Anticommuting sets for five Pauli strings on three qubits

Each site has a spin ½ with Pauli matrices X, Y, Z, and a string is a product of these. Enclose the lowest eigenvalue E₀ of
  (a) H = −2Y₁Z₂ − Z₁Y₂ + Z₂X₃ − 2X₂Z₃ − 2Z₂Z₃
  (b) H = Y₁Z₂ + Z₁Y₂ − Z₂X₃ − X₂Z₃ − Z₂Z₃
  (c) H = 4Y₁Z₂ + Z₁Y₂ − 2Z₂X₃ − 4X₂Z₃ + 3Z₂Z₃
  (d) H = Y₁Z₂ − 3Z₁Y₂ + 3Z₂X₃ + 3X₂Z₃ − 2Z₂Z₃

Bounds are rounded outwards (lower ones down, upper ones up). Percentages come from the rounded numbers as printed.

(a) Giving each term its own lowest eigenvalue, E₀ ≥ −8. These terms anticommute:
  Y₁Z₂ with X₂Z₃
  Z₁Y₂ with Z₂X₃, X₂Z₃, Z₂Z₃
  Z₂X₃ with Z₂Z₃
  X₂Z₃ with Z₂Z₃
A sum Σ aP of mutually anticommuting strings squares to Σ a², so it is at least −√(Σ a²). Splitting the terms into such groups,
  −2Y₁Z₂ − 2X₂Z₃ ≥ −√(4 + 4) = −2√2
  −Z₁Y₂ + Z₂X₃ − 2Z₂Z₃ ≥ −√(1 + 1 + 4) = −√6
and E₀ ≥ −2√2 − √6 ≥ −5.2780.

Putting a = ⟨P⟩ gives Σ⟨P⟩² ≤ 1 on any such set. These inequalities can be added with weights, even where the sets overlap. The weighted sets
  7 × {Y₁Z₂, X₂Z₃}
  5 × {Z₁Y₂, Z₂X₃, Z₂Z₃}
  3 × {Z₁Y₂, X₂Z₃, Z₂Z₃}
add up to 7⟨Y₁Z₂⟩² + 8⟨Z₁Y₂⟩² + 5⟨Z₂X₃⟩² + 10⟨X₂Z₃⟩² + 8⟨Z₂Z₃⟩² ≤ 15. By Cauchy–Schwarz, with each squared coupling divided by its coefficient in that sum,
  ⟨H⟩² ≤ 15·(4/7 + 1/8 + 1/5 + 4/10 + 4/8) = 1509/56,
so E₀ ≥ −5.1910.

For an upper bound, take the state (unnormalized, with Z = 1 on ↑):
  7|↑↑↑⟩ + (−2 − i)|↑↑↓⟩ + (2 + 2i)|↑↓↑⟩ + (2 + i)|↑↓↓⟩ + (1 + 7i)|↓↑↑⟩ − i|↓↑↓⟩ + (2 + i)|↓↓↑⟩ + |↓↓↓⟩ on sites 1, 2 and 3, with ⟨Y₁Z₂⟩ = 27/31, ⟨Z₁Y₂⟩ = 13/31, ⟨X₂Z₃⟩ = 14/31, ⟨Z₂X₃⟩ = −29/62, ⟨Z₂Z₃⟩ = 43/62
This gives ⟨H⟩ = −2·(27/31) − 13/31 − 29/62 − 2·(14/31) − 2·(43/62) = −305/62 ≤ −4.9193.

Hence −5.1910 ≤ E₀ ≤ −4.9193, a gap of 5.5% of the trial energy's depth below the spectrum's mean (at 0). Numerically (uncertified) E₀ ≈ −4.9581, so the lower bound has 86% of the slack.

(b) Term by term, E₀ ≥ −5. Grouping the terms,
  Y₁Z₂ − X₂Z₃ ≥ −√(1 + 1) = −√2
  Z₁Y₂ − Z₂X₃ − Z₂Z₃ ≥ −√(1 + 1 + 1) = −√3
and E₀ ≥ −√2 − √3 ≥ −3.1463.

The weighted sets
  5 × {Y₁Z₂, X₂Z₃}
  6 × {Z₁Y₂, Z₂X₃, Z₂Z₃}
  1 × {Z₁Y₂, X₂Z₃, Z₂Z₃}
add up to 5⟨Y₁Z₂⟩² + 7⟨Z₁Y₂⟩² + 6⟨Z₂X₃⟩² + 6⟨X₂Z₃⟩² + 7⟨Z₂Z₃⟩² ≤ 12. By Cauchy–Schwarz,
  ⟨H⟩² ≤ 12·(1/5 + 1/7 + 1/6 + 1/6 + 1/7) = 344/35,
so E₀ ≥ −3.1351.

For an upper bound, take the state:
  7|↑↑↑⟩ + (3 − i)|↑↑↓⟩ + (2 − 2i)|↑↓↑⟩ − 3|↑↓↓⟩ + (1 − 6i)|↓↑↑⟩ − 2i|↓↑↓⟩ + (2 − i)|↓↓↑⟩ on sites 1, 2 and 3, with ⟨Y₁Z₂⟩ = −50/61, ⟨Z₁Y₂⟩ = −28/61, ⟨X₂Z₃⟩ = 31/61, ⟨Z₂X₃⟩ = 39/61, ⟨Z₂Z₃⟩ = 34/61
This gives ⟨H⟩ = −50/61 − 28/61 − 39/61 − 31/61 − 34/61 = −182/61 ≤ −2.9836.

Hence −3.1351 ≤ E₀ ≤ −2.9836, a gap of 5.1% of the trial energy's depth below the spectrum's mean (at 0). Numerically E₀ ≈ −3.0000, so the lower bound has 89% of the slack.

(c) Term by term, E₀ ≥ −14. Grouping the terms,
  4Y₁Z₂ − 4X₂Z₃ ≥ −√(16 + 16) = −4√2
  Z₁Y₂ − 2Z₂X₃ + 3Z₂Z₃ ≥ −√(1 + 4 + 9) = −√14
and E₀ ≥ −4√2 − √14 ≥ −9.3986.

The weighted sets
  5 × {Y₁Z₂, X₂Z₃}
  3 × {Z₁Y₂, Z₂X₃, Z₂Z₃}
  1 × {Z₁Y₂, X₂Z₃, Z₂Z₃}
add up to 5⟨Y₁Z₂⟩² + 4⟨Z₁Y₂⟩² + 3⟨Z₂X₃⟩² + 6⟨X₂Z₃⟩² + 4⟨Z₂Z₃⟩² ≤ 9. By Cauchy–Schwarz,
  ⟨H⟩² ≤ 9·(16/5 + 1/4 + 4/3 + 16/6 + 9/4) = 873/10,
so E₀ ≥ −9.3435.

For an upper bound, take the state:
  2i|↑↑↑⟩ + 7i|↑↑↓⟩ + i|↑↓↑⟩ + (1 − 2i)|↑↓↓⟩ + 3|↓↑↑⟩ + 7|↓↑↓⟩ + 2|↓↓↑⟩ + (−2 + i)|↓↓↓⟩ on sites 1, 2 and 3, with ⟨Y₁Z₂⟩ = −50/63, ⟨Z₁Y₂⟩ = −2/9, ⟨X₂Z₃⟩ = 4/7, ⟨Z₂X₃⟩ = 41/63, ⟨Z₂Z₃⟩ = −40/63
This gives ⟨H⟩ = 4·(−50/63) − 2/9 − 2·(41/63) − 4·(4/7) + 3·(−40/63) = −80/9 ≤ −8.8888.

Hence −9.3435 ≤ E₀ ≤ −8.8888, a gap of 5.1% of the trial energy's depth below the spectrum's mean (at 0). Numerically E₀ ≈ −8.9410, so the lower bound has 89% of the slack.

(d) Term by term, E₀ ≥ −12. Grouping the terms,
  Y₁Z₂ + 3X₂Z₃ ≥ −√(1 + 9) = −√10
  −3Z₁Y₂ + 3Z₂X₃ − 2Z₂Z₃ ≥ −√(9 + 9 + 4) = −√22
and E₀ ≥ −√10 − √22 ≥ −7.8527.

The weighted sets
  2 × {Y₁Z₂, X₂Z₃}
  5 × {Z₁Y₂, Z₂X₃, Z₂Z₃}
  3 × {Z₁Y₂, X₂Z₃, Z₂Z₃}
add up to 2⟨Y₁Z₂⟩² + 8⟨Z₁Y₂⟩² + 5⟨Z₂X₃⟩² + 5⟨X₂Z₃⟩² + 8⟨Z₂Z₃⟩² ≤ 10. By Cauchy–Schwarz,
  ⟨H⟩² ≤ 10·(1/2 + 9/8 + 9/5 + 9/5 + 4/8) = 229/4,
so E₀ ≥ −√229/2 ≥ −7.5664.

For an upper bound, take the state:
  6|↑↑↑⟩ + (−4 + 2i)|↑↑↓⟩ + (−4 + 2i)|↑↓↑⟩ − 6|↑↓↓⟩ − 2i|↓↑↑⟩ + (1 + i)|↓↑↓⟩ − |↓↓↑⟩ + (1 − i)|↓↓↓⟩ on sites 1, 2 and 3, with ⟨Y₁Z₂⟩ = −52/121, ⟨Z₁Y₂⟩ = 56/121, ⟨X₂Z₃⟩ = −96/121, ⟨Z₂X₃⟩ = −98/121, ⟨Z₂Z₃⟩ = 35/121
This gives ⟨H⟩ = −52/121 − 3·(56/121) + 3·(−98/121) + 3·(−96/121) − 2·(35/121) = −872/121 ≤ −7.2066.

Hence −7.5664 ≤ E₀ ≤ −7.2066, a gap of 5.0% of the trial energy's depth below the spectrum's mean (at 0). Numerically E₀ ≈ −7.2317, so the lower bound has 93% of the slack.